A Delsarte–Yudin test of a Reed–Solomon code of length 3 and dimension 2 over GF(7) as a ground state of 1/(r² + 2) on S¹⁷

N = 49 classical particles lie on the unit sphere in ℝ¹⁸, and r is the chord between two. The energy E sums 1/(r² + 2) over all 1176 pairs, and E₀ is its minimum. The candidate is the values of all polynomials of degree below 2 over GF(7) at 3 fixed points, with each symbol replaced by a vertex of a regular simplex in ℝ⁶ centred at 0 and the whole vector normalized.

Bounds are rounded outwards (lower ones down, upper ones up). Unlike other decimals, differences from a bound (also as percentages) use its printed value.

Words that differ in w places have the inner product 1 − (7/18)w. Any 2 symbols determine a word, so inclusion–exclusion counts its partners as 18 at w = 2, 30 at w = 3.

With t = x·y = 1 − r²/2, a pair has f(t) = 1/(4 − 2t). The zonal polynomials of S¹⁷ are P₁ = t, P₂ = (18t² − 1)/17, P₃ = (20t³ − 3t)/17, P₄ = (440t⁴ − 120t² + 3)/323, … Decimals are calculated from unrounded values, and then rounded.
t | partners n | f | P₂ | P₃ | P₄
−1/6 | 30 | 3/13 | −1/34 | 11/459 | 1/52326
2/9 | 18 | 9/32 | −1/153 | −326/12393 | −0.0057366
So E/N = ½ Σ n f = 2493/416. The candidate's structure factors S_k = 1 + Σ n P_k are S₁ = 0, S₂ = 0, S₃ = 1715/1377, S₄ = 211288/235467, so it's a 2-design. Any configuration's S_k are sums of squares, and for h = Σ c_k P_k,
2E/N = 49c₀ − h(1) + Σ n (f − h) + Σ_(k≥1) c_k S_k.
A bound needs h ≤ f and c₁, c₂, … ≥ 0.

Interpolating f at its own −1/6, −1/6, 2/9, 2/9 gives Newton coefficients 3/13, 18/169, 81/1352, 729/21632, and h = 1371/5408 + (7029/54080) P₁ + (2601/43264) P₂ + (12393/432640) P₃. It proves E₀/N ≥ 5.9749, and misses the candidate by (c₃S₃)/2 ≈ 0.018.

In an ideal 3-design, the 48 partners would have Σt = −1, Σt² = 31/18, Σt³ = −1. Gauss quadrature puts them at the roots of 540t² + 306t − 13, that is at −0.6064, 0.0397, with weights 4.5, 43.5. Let h touch f nearby. The divided differences of f at −2/3, −2/3, 0, 0 are
order 0: 3/16, 3/16, 1/4, 1/4
order 1: 9/128, 3/32, 1/8
order 2: 9/256, 3/64
order 3: 9/512
Newton's products expand as
t + 2/3 = 2/3 + P₁
(t + 2/3)² = 1/2 + (4/3) P₁ + (17/18) P₂
(t + 2/3)²t = 2/27 + (107/180) P₁ + (34/27) P₂ + (17/20) P₃
So h = 389/1536 + (1307/10240) P₁ + (85/1536) P₂ + (153/10240) P₃. The slack f − h = (9/512)(t + 2/3)²t²/(2 − t) is nonnegative on [−1, 1). Hence E₀/N ≥ (49c₀ − h(1))/2 = (49 × 389/1536 − 231/512)/2, and
5.9791 ≤ E₀/N ≤ 5.9928.

These bounds differ by 0.0137, which is 15% of the 0.0939 saved over random positions. Of the slack, 6.2% comes from t = −1/6, 25.5% from t = 2/9 and 68.3% from S₃. The candidate is not a ground state: numerical descent reaches a verified E/N ≤ 5.9807, which is below the candidate's E/N by 0.0121, or 88% of the gap. So 5.9791 ≤ E₀/N ≤ 5.9807.

Lower degrees give 5.938 (degree 1, contacts at −0.021) and 5.973 (degree 2, contacts at −1, 0.015).